Weighted cluster bounds for the extended Hubbard model on a chain with triangles, four-rings and four sites per cell at n = 3/4

Spin-½ electrons move on an infinite one-dimensional lattice with sites A, B, C and D in each cell. Each cell's bonds, with the far end's cell offset in brackets, are of four types:
  α: A–B, B–C
  β: A–C
  γ: C–D, D–A(1)
  δ: D–D(1)
Coordination numbers are 3 for A and C, 2 for B, and 4 for D.

  H = Σ_bonds [−t T_ij + V n_i n_j] + Σ_sites U d_i,

with T_ij = Σ_σ (c†_iσ c_jσ + h.c.), n_i = n_i↑ + n_i↓ and d_i = n_i↑ n_i↓. Here t = 1, V = 2 and U = 8. There are n = 3/4 electrons per site, or 3 per cell, and e is the ground-state energy per site. How well do clusters of 2 to 7 sites bound e from below?

Bounds are rounded outwards (lower ones down, upper ones up), and levels are rounded down unless marked “about”. Unless stated otherwise, gaps and percentages come from the printed numbers.

Single bonds. Sharing each site's terms equally among its bonds writes H − μ Σ n_i, with μ = 4, as a sum of two-site operators h.
  α, 2 per cell (1 = A, 2 = B): h = −T_12 + 2 n_1 n_2 + (8/3) d_1 + 4 d_2 − (4/3) n_1 − 2 n_2. With N = 0 to 4 electrons the lowest levels are 0, −5/3 − (1/3)√10 ≥ −2.7208, −2/3 − (2/3)√10 ≥ −2.7749, 7/3 − (1/3)√10 ≥ 1.2792 and 8.
  β, 1 per cell (1 = A, 2 = C): h = −T_12 + 2 n_1 n_2 + (8/3)(d_1 + d_2) − (4/3)(n_1 + n_2). The levels are 0, −7/3, −1/3 − (1/3)√37 ≥ −2.3610, 5/3 and 8.
  γ, 2 per cell (1 = C, 2 = D): h = −T_12 + 2 n_1 n_2 + (8/3) d_1 + 2 d_2 − (4/3) n_1 − n_2. The levels are 0, −7/6 − (1/6)√37 ≥ −2.1805, −1/6 − (1/6)√145 ≥ −2.1736, 17/6 − (1/6)√37 ≥ 1.8195 and 8.
  δ, 1 per cell (1 = D, 2 = D): h = −T_12 + 2 n_1 n_2 + 2(d_1 + d_2) − (n_1 + n_2). The levels are 0, −2, −2, 2 and 8.
A cell has ⟨Σ n_i⟩ = 3, so e ≥ [2 × (−2.7749) − 2.361 + 2 × (−2.1805) − 2 + 4 × 3]/4 ≥ −0.5680.

Upper bounds come from trial states. Uncorrelated sites, filled at random so as to minimize just the on-site terms, have energy 1.6875. A Hartree–Fock state in a doubled cell (local spins up to 0.45, a net spin of 0.07 per site, densities that differ by up to 0.63 on equivalent sites) gives e ≤ 0.7430. Matrix-product states of bond dimension 16, 40 and 100 give e ≤ 0.5747, 0.5551 and 0.5522. A gap is the distance from a lower bound to 0.5522, relative to the energy 1.6875 − 0.5522 = 1.1353 gained over the uncorrelated sites.

Anderson's clusters. Averaging a ground state over the lattice's symmetries keeps its energy and gives equivalent terms equal means. The equivalent sites are A ~ C. So if a cluster operator h has the same total coefficient, for each type of term, as one cell of H − μ Σ n_i, then 4e − 3μ = ⟨h⟩, which is at least the lowest level λ of h over all sectors of particle number and Sᶻ. Each bound has its own best μ, and a cluster's means refer to a mixture of the lowest states of h with the right density. Several clusters (I, II, …) may share h, and then their λ add. In equal sharing, each of them counts once for every symmetric copy that it has per cell. The table gives the lower bound on e when each total is shared equally, and when the shares are optimized. Sites are named by position, so B1 is site B of cell 1.
row | sites | shape | bonds | largest sector | equal weights | optimized | gap | seconds
(a) | A0 B0 C0; D0 A1 D1 | triangle; path | 2α 1β; 1γ 1δ | 9 | −0.4448 | −0.1145 | 59% | 0.1
(b) | A0 B0 C0 D0; D0 A1 C1 D1 | triangle, one dangling site; 4-ring | 2α 1β 1γ; 1β 2γ 1δ | 36 | −0.0625 | 0.2248 | 29% | 0.3
(c) | A0 B0 C0 D0; C0 D0 A1 D1 | triangle, one dangling site; star | 2α 1β 1γ; 2γ 1δ | 36 | −0.3526 | 0.2144 | 30% | 0.3
(d) | D0 A1 B1 C1 D1 | triangle, 4-ring | 2α 1β 2γ 1δ | 100 | 0.3939 | 0.3939 | 14% | <0.1
(e) | C0 D0 A1 B1 C1 D1 | triangle, 4-ring, one dangling site | 2α 1β 3γ 1δ | 400 | 0.0410 | 0.3994 | 13% | 0.6
(f) | B0 C0 D0 A1 B1 C1 D1 | triangle, 4-ring, two dangling sites | 3α 1β 3γ 1δ | 1225 | 0.1549 | 0.3995 | 13% | 3
(g) | D0 A1 B1 C1 D1 A2 D2 | triangle, 4-ring, two dangling sites | 2α 1β 3γ 2δ | 1225 | −0.1182 | 0.4675 | 7.5% | 2
With equal weights (e), (f) and (g) each lose to some smaller cluster. Optimized, (e) with 6 sites beats every equal-weight row.

Number the sites as listed, from 1. Row (a) has bonds α 12 23, β 13 in I and γ 12, δ 13 in II. Its optimized weights, at μ = 7.01, round to
  h on I = −2(T_12 + T_23)/2 − T_13 + 10.44(d_1 + d_3)/2 + 8 d_2 + 4(n_1 n_2 + n_2 n_3)/2 + 2 n_1 n_3 − 10.6(n_1 + n_3)/2 − 7.01 n_2.
  h on II = −2 T_12 − T_13 + 5.56 d_2 + 6.88 d_1 + 1.12 d_3 + 4 n_1 n_2 + 2 n_1 n_3 − 3.42 n_2 − 4.87 n_1 − 2.14 n_3.
With 0, 1, 2, … electrons the lowest levels are about 0.00, −8.11, −12.977, −12.980, −9.41, −2.49, 7.22 on I; 0.00, −6.43, −8.509, −8.513, −7.40, 1.77, 16.70 on II. The proved minima give e ≥ [−12.9800 − 8.5135 + 7.01 × 3]/4 ≥ −0.1159. A separate certificate, not shown, has less rounded coefficients, and its own minima over all particle numbers give −0.1145.

Row (b) has bonds α 12 23, β 13, γ 34 in I and β 23, γ 12 34, δ 14 in II. Its optimized weights, at μ = 5.95, round to
  h on I = −0.69 T_12 − 1.31 T_23 − 0.53 T_13 − 0.78 T_34 + 2.57 d_1 + 9.09 d_3 + 8 d_2 + 0.24 d_4 + 1.46 n_1 n_2 + 2.54 n_2 n_3 + 1.92 n_1 n_3 + 1.48 n_3 n_4 − 3.3 n_1 − 6.15 n_3 − 5.95 n_2 − 0.81 n_4.
  h on II = −0.47 T_23 − 1.22(T_12 + T_34)/2 − T_14 + 4.34(d_2 + d_3)/2 + 7.76(d_1 + d_4)/2 + 0.08 n_2 n_3 + 2.52(n_1 n_2 + n_3 n_4)/2 + 2 n_1 n_4 − 2.45(n_2 + n_3)/2 − 5.14(n_1 + n_4)/2.
The levels are about 0.00, −7.58, −11.320, −11.319, −11.323, −10.08, −6.74, 1.87, 17.08 on I; 0.00, −3.75, −5.627, −5.633, −4.89, −2.69, 0.11, 6.41, 15.32 on II. The proved minima give e ≥ [−11.3227 − 5.6326 + 5.95 × 3]/4 ≥ 0.2236. A separate certificate with less rounded coefficients gives 0.2248.

Row (e) has bonds α 34 45, β 35, γ 12 23 56, δ 26. Its optimized weights, at μ = 5.69, round to
  h = −T_34 − T_45 − T_35 − 1.01 T_23 − 0.99 T_56 − T_26 + 0.31 d_1 + 7.8 d_3 + 7.89 d_5 + 8 d_4 + 4.41 d_2 + 3.59 d_6 + 1.95 n_3 n_4 + 2.05 n_4 n_5 + 2 n_3 n_5 + 0.64 n_1 n_2 + 1.76 n_2 n_3 + 1.6 n_5 n_6 + 2 n_2 n_6 − 0.57 n_1 − 5.42 n_3 − 5.39 n_5 − 5.69 n_4 − 3.21 n_2 − 2.48 n_6.
The levels are about 0.00, −7.68, −12.73, −15.28, −15.475, −15.477, −15.38, −13.29, −8.59, −1.65, 7.32, 19.47, 34.48. The proved minimum gives e ≥ [−15.4775 + 5.69 × 3]/4 ≥ 0.3981. A separate certificate with less rounded coefficients gives 0.3994.

Row (g) has bonds α 23 34, β 24, γ 12 45 56, δ 15 57. In its certificate, at μ = 6.27, h is the sum over rows of the coefficient times the average of the operators.
operators | equal share | mean at equal shares (uncertified) | optimized coefficient, rounded
T_ij on α bonds, total −2:
  T_23 | 1/2 | 0.94 | −0.98
  T_34 | 1/2 | 1.28 | −1.02
T_ij on γ bonds, total −2:
  T_12 | 1/3 | 0.44 | −0.81
  T_45 | 1/3 | 0.18 | −0.96
  T_56 | 1/3 | 0.29 | −0.23
T_ij on δ bonds, total −1:
  T_15 | 1/2 | 0.40 | −0.65
  T_57 | 1/2 | 0.32 | −0.35
d_i on A and C, total 16:
  d_2 | 1/3 | 0.02 | 7.44
  d_4 | 1/3 | 0.04 | 8.01
  d_6 | 1/3 | 0.01 | 0.55
d_i on D, total 8:
  d_1 | 1/3 | 0.01 | 2.21
  d_5 | 1/3 | 0.002 | 5.07
  d_7 | 1/3 | 0.01 | 0.72
n_i n_j on α bonds, total 4:
  n_2 n_3 | 1/2 | 0.28 | 2.05
  n_3 n_4 | 1/2 | 0.54 | 1.95
n_i n_j on γ bonds, total 4:
  n_1 n_2 | 1/3 | 0.31 | 1.25
  n_4 n_5 | 1/3 | 0.05 | 2.15
  n_5 n_6 | 1/3 | 0.08 | 0.6
n_i n_j on δ bonds, total 2:
  n_1 n_5 | 1/2 | 0.05 | 1.23
  n_5 n_7 | 1/2 | 0.07 | 0.77
n_i on A and C, total −12.54:
  n_2 | 1/3 | 0.38 | −5.7
  n_4 | 1/3 | 0.69 | −6.33
  n_6 | 1/3 | 0.99 | −0.51
n_i on D, total −6.27:
  n_1 | 1/3 | 0.92 | −1.85
  n_5 | 1/3 | 0.09 | −3.78
  n_7 | 1/3 | 0.98 | −0.64
The terms that leave no choice add −T_24 + 8 d_3 + 2 n_2 n_4 − 6.27 n_3.
The levels are about 0.00, −8.25, −13.66, −16.37, −16.936, −16.940, −16.942, −16.69, −16.49, −14.64, −10.99, −4.83, 4.07, 15.19, 29.84. The proved minimum gives e ≥ [−16.9424 + 6.27 × 3]/4 = 0.4669. A separate certificate with less rounded coefficients gives 0.4675. Equal weights let ⟨n_7⟩ exceed ⟨n_5⟩ by 0.89, and the optimum brings both to about 0.71.

Reweighting (g) gains 0.5857, or 87% of its gap at equal weights. By the unrounded bounds of separate runs, reweighting only n_i gives 74% of that gain, only n_i n_j gives 28%, only T_ij gives 5% and only d_i gives 1%. Reweighting all but n_i gives 43%, all but n_i n_j gives 99%, all but T_ij gives 93% and all but d_i gives 86%.

The gap 0.0847 of (g) splits among the terms of H by the difference of their uncertified means:
term | coefficient per site | mean in the bound | in the best trial state | part of the gap
T_ij on α bonds | −0.5 | 0.9044 | 0.9568 | −0.026
T_ij on β bonds | −0.25 | 0.9083 | 0.9451 | −0.009
T_ij on γ bonds | −0.5 | 0.5777 | 0.5021 | 0.038
T_ij on δ bonds | −0.25 | 0.9393 | 0.7175 | 0.055
d_i on A and C | 4 | 0.0335 | 0.0330 | −0.002
d_i on B | 2 | 0.0652 | 0.0712 | 0.012
d_i on D | 2 | 0.0696 | 0.0443 | −0.051
n_i n_j on α bonds | 1 | 0.5616 | 0.5496 | −0.012
n_i n_j on β bonds | 0.5 | 0.3398 | 0.3294 | −0.005
n_i n_j on γ bonds | 1 | 0.3640 | 0.4015 | 0.038
n_i n_j on δ bonds | 0.5 | 0.3431 | 0.4370 | 0.047

Result: 0.4675 ≤ e ≤ 0.5522, a gap of 7.5%. The lower bound comes from the separate certificate for row (g). The best mean-field energy found, 0.7430, is too high by 0.1908 to 0.2755.